Contact forces on a line: energy bounds for AAB, AAAB, AAAAB and AAAAAB with masses 1 : 6

Particles on a continuous line, at zero total momentum, have H = Σpᵢ²/2mᵢ − Σgᵢⱼ δ(xᵢ − xⱼ), with ħ = 1, masses m_A = 1 and m_B = 6, and couplings g_AA = 3 and g_AB = 4. Like particles are bosons. Bound the bottom E of the spectrum of AAB, AAAB, AAAAB and AAAAAB, and test its stability.

Bounds given as decimals are rounded outwards (lower ones down, upper ones up), and decimal values of ε down. Percentages come from the printed numbers.

Pairs. If the kinetic energy is shared out as Σaᵢⱼpᵢⱼ², with pᵢⱼ conjugate to xᵢ − xⱼ, each attractive pair contributes at least −g²/4a. With μ the reduced mass, the naive a = 1/[2μ(N − 1)], for N particles, drops the pairs' overall motion, and Hall and Post's a = (mᵢ + mⱼ)/(2μΣm) does not. Their optimized version also mixes spectators' momenta into each pᵢⱼ (particles are numbered alphabetically). Percentages are gaps to the best upper bound, relative to its size.
For AAB, the attractive pairs AA and AB get a = (1/2, 7/24) and E ≥ −9/2 + 2 × (−96/7) = −447/14 (55%), or a = (1/4, 49/96) and E ≥ −9 + 2 × (−384/49) = −1209/49 (20%). With p₁₂ = (p₁ − p₂)/2 and p₁₃ = (p₁ − p₃)/2 − (2/7)p₂, the shares can be a = (0.4417, 0.4521), rounded down, and E ≥ −22.79 (11%).
For AAAB, the attractive pairs AA and AB get a = (1/3, 7/36) and E ≥ 3 × (−27/4) + 3 × (−144/7) = −2295/28 (89%), or a = (2/9, 49/108) and E ≥ 3 × (−81/8) + 3 × (−432/49) ≥ −56.83 (31%). With p₁₂ = (p₁ − p₂)/2 and p₁₄ = (p₁ − p₄)/2 − (7/24)(p₂ + p₃), the shares can be a = (0.35438, 0.37370), rounded down, and E ≥ −51.16 (18%).
For AAAAB, the attractive pairs AA and AB get a = (1/4, 7/48) and E ≥ 6 × (−9) + 4 × (−192/7) = −1146/7 (111%), or a = (1/5, 49/120) and E ≥ 6 × (−45/4) + 4 × (−480/49) = −10455/98 (37%). With p₁₂ = (p₁ − p₂)/2 and p₁₅ = (p₁ − p₅)/2 − (7/24)(p₂ + p₃ + p₄), the shares can be a = (0.30221, 0.31558), rounded down, and E ≥ −95.38 (23%).
For AAAAAB, the attractive pairs AA and AB get a = (1/5, 7/60) and E ≥ 10 × (−45/4) + 5 × (−240/7) = −3975/14 (126%), or a = (2/11, 49/132) and E ≥ 10 × (−99/8) + 5 × (−528/49) ≥ −177.7 (41%). With p₁₂ = (p₁ − p₂)/2 and p₁₆ = (p₁ − p₆)/2 − (3/10)(p₂ + p₃ + p₄ + p₅), the shares can be a = (0.2551, 0.2829), rounded down, and E ≥ −158.9 (27%).

Orderings. Cut space into the orderings of the particles, and split each contact's g into shares y and y′ for the two orderings that meet there. In one ordering, give the particles numbers u that step up by y from left to right. Completing the squares |∂ᵢΨ + 2mᵢuᵢΨ|², with Σmu shifted to 0, absorbs those shares and leaves the energy ε = −2[Σmu² − (Σmu)²/Σm], so E ≥ min ε. One choice is y = g/2. Another is Barta's, 2mᵢuᵢ = −∂ᵢ ln ψ for ψ = exp(−Σκᵢⱼ|xᵢ − xⱼ|) with κ = μg, and then ε is ψ's local energy. Mirror images are counted together.
For AAB, κ = 3/2 (AA) and 24/7 (AB).
ordering | ε for y = g/2 | 2mu from ψ | its ε
AAB | −399/16 | −69/14, −27/14, 48/7 | −17.93
ABA | −16 | −69/14, 0, 69/14 | −24.30
Halving is limited by AAB, where u = (0, 3/2, 7/2) and E ≥ −2[303/4 − (45/2)²/8] = −399/16 (21%). Barta's choice is limited by ABA, and gives E ≥ −24.30 (18%).
For AAAB, κ = 3/2 (AA) and 24/7 (AB).
ordering | ε for y = g/2 | 2mu from ψ | its ε
AAAB | −58 | −45/7, −24/7, −3/7, 72/7 | −1737/49
AABA | −340/9 | −45/7, −24/7, 24/7, 45/7 | −2361/49
Halving is limited by AAAB, where u = (0, 3/2, 3, 5) and E ≥ −2[645/4 − (69/2)²/9] = −58 (34%). Barta's choice is limited by AABA, and gives E ≥ −2361/49 (11%).
For AAAAB, κ = 3/2 (AA) and 24/7 (AB).
ordering | ε for y = g/2 | 2mu from ψ | its ε
AAAAB | −546/5 | −111/14, −69/14, −27/14, 15/14, 96/7 | −6045/98
AAABA | −1521/20 | −111/14, −69/14, −27/14, 48/7, 111/14 | −1131/14
AABAA | −65 | −111/14, −69/14, 0, 69/14, 111/14 | −8541/98
Halving is limited by AAAAB, where u = (0, 3/2, 3, 9/2, 13/2) and E ≥ −2[285 − 48²/10] = −546/5 (41%). Barta's choice is limited by AABAA, and gives E ≥ −8541/98 (12%).
For AAAAAB, κ = 3/2 (AA) and 24/7 (AB).
ordering | ε for y = g/2 | 2mu from ψ | its ε
AAAAAB | −1995/11 | −66/7, −45/7, −24/7, −3/7, 18/7, 120/7 | −4845/49
AAAABA | −1475/11 | −66/7, −45/7, −24/7, −3/7, 72/7, 66/7 | −6093/49
AAABAA | −1215/11 | −66/7, −45/7, −24/7, 24/7, 45/7, 66/7 | −6717/49
Halving is limited by AAAAAB, where u = (0, 3/2, 3, 9/2, 6, 8) and E ≥ −2[903/2 − 63²/11] = −1995/11 (44%). Barta's choice is limited by AAABAA, and gives E ≥ −6717/49 (9.2%).

Best shares. Maximizing min ε, with y + y′ ≥ g at each contact, is a convex problem, whose solution is rounded here. The last column compares its multipliers with the orderings' probabilities in the best one-term trial state shown below, each rounded so that they add up to 1. For AAB:
ordering | y | ε | probability
AAB | 1.5, 1.727 | −20.66 | 0.550 / 0.575
ABA | 2.273, 2.273 | −20.67 | 0.450 / 0.425
So E ≥ −20.67, and with six decimals in y, E ≥ −20.661 (0.33%, 0.04 s).
For AAAB:
ordering | y | ε | probability
AAAB | 1.5, 1.5, 1.44 | −43.58 | 0.329 / 0.364
AABA | 1.5, 2, 2.56 | −43.69 | 0.671 / 0.636
So E ≥ −43.69, and with six decimals in y, E ≥ −43.65 (0.48%, <0.01 s).
For AAAAB:
ordering | y | ε | probability
AAAAB | 1.5, 1.5, 1.5, 1.15 | −77.99 | 0.210 / 0.246
AAABA | 1.5, 1.5, 1.72, 2.85 | −78.19 | 0.485 / 0.478
AABAA | 1.5, 2.28, 2.28, 1.5 | −77.95 | 0.305 / 0.276
So E ≥ −78.19, and with six decimals in y, E ≥ −78.07 (0.48%, 0.02 s).
For AAAAAB:
ordering | y | ε | probability
AAAAAB | 1.5, 1.5, 1.5, 1.5, 0.86 | −126.3 | 0.141 / 0.197
AAAABA | 1.5, 1.5, 1.5, 1.43, 3.14 | −126.2 | 0.353 / 0.358
AAABAA | 1.5, 1.5, 2, 2.57, 1.5 | −126.2 | 0.506 / 0.445
So E ≥ −126.3, and with six decimals in y, E ≥ −126.17 (0.46%, 0.02 s).

Upper bounds. The state exp(−Σ c × gap between neighbours) is continuous if each rate c depends only on the two groups that the gap separates, and an ordering then has weight Π1/c, as does its mirror image.
For AAB, ψ has c = 69/14 (A|AB) and 48/7 (B|AA), and the weighted mean of its unrounded ε gives E ≤ −575/28. Rates (4.8, 7.1) give −20.576, and a sum of six such terms gives −20.594 (0.2 s).
For AAAB, ψ has c = 45/7 (A|AAB), 72/7 (B|AAA) and 69/7 (AA|AB), and the weighted mean of its ε gives E ≤ −303/7. Rates (6.3, 11, 9.9) give −43.41, and a sum of six such terms gives −43.44 (0.7 s).
For AAAAB, ψ has c = 111/14 (A|AAAB), 96/7 (B|AAAA), 90/7 (AA|AAB) and 207/14 (AB|AAA), and the weighted mean of its ε gives E ≤ −1083/14. Rates (7.7, 15, 13, 15) give −77.53, and a sum of six such terms gives −77.70 (1.4 s).
For AAAAAB, ψ has c = 66/7 (A|AAAAB), 120/7 (B|AAAAA), 111/7 (AA|AAAB), 138/7 (AB|AAAA) and 135/7 (AAA|AAB), and the weighted mean of its ε gives E ≤ −125. A sum of six such terms gives −125.59 (2.1 s).

Result. The same method bounds the fragments, whose energies are the break-up thresholds. For AAB, −20.661 ≤ E ≤ −20.594. The thresholds obey E(AB) ≥ −48/7 and E(AA) ≥ −9/4, so AAB is stable by at least 13. For AAAB, −43.65 ≤ E ≤ −43.44. The thresholds obey E(AAB) ≥ −20.67, E(AB) + E(AA) ≥ −9.11 and E(AAA) ≥ −9.00, so AAAB is stable by at least 22. For AAAAB, −78.07 ≤ E ≤ −77.70. The thresholds obey E(AAAB) ≥ −43.65, E(AAB) + E(AA) ≥ −22.92, E(AAAA) ≥ −22.50 and E(AAA) + E(AB) ≥ −15.86, so AAAAB is stable by at least 34. For AAAAAB, −126.17 ≤ E ≤ −125.59. The thresholds obey E(AAAAB) ≥ −78.07, E(AAAB) + E(AA) ≥ −45.90, E(AAAAA) ≥ −45.00 and E(AAB) + E(AAA) ≥ −29.67, and the rest are no lower than the last, so AAAAAB is stable by at least 47.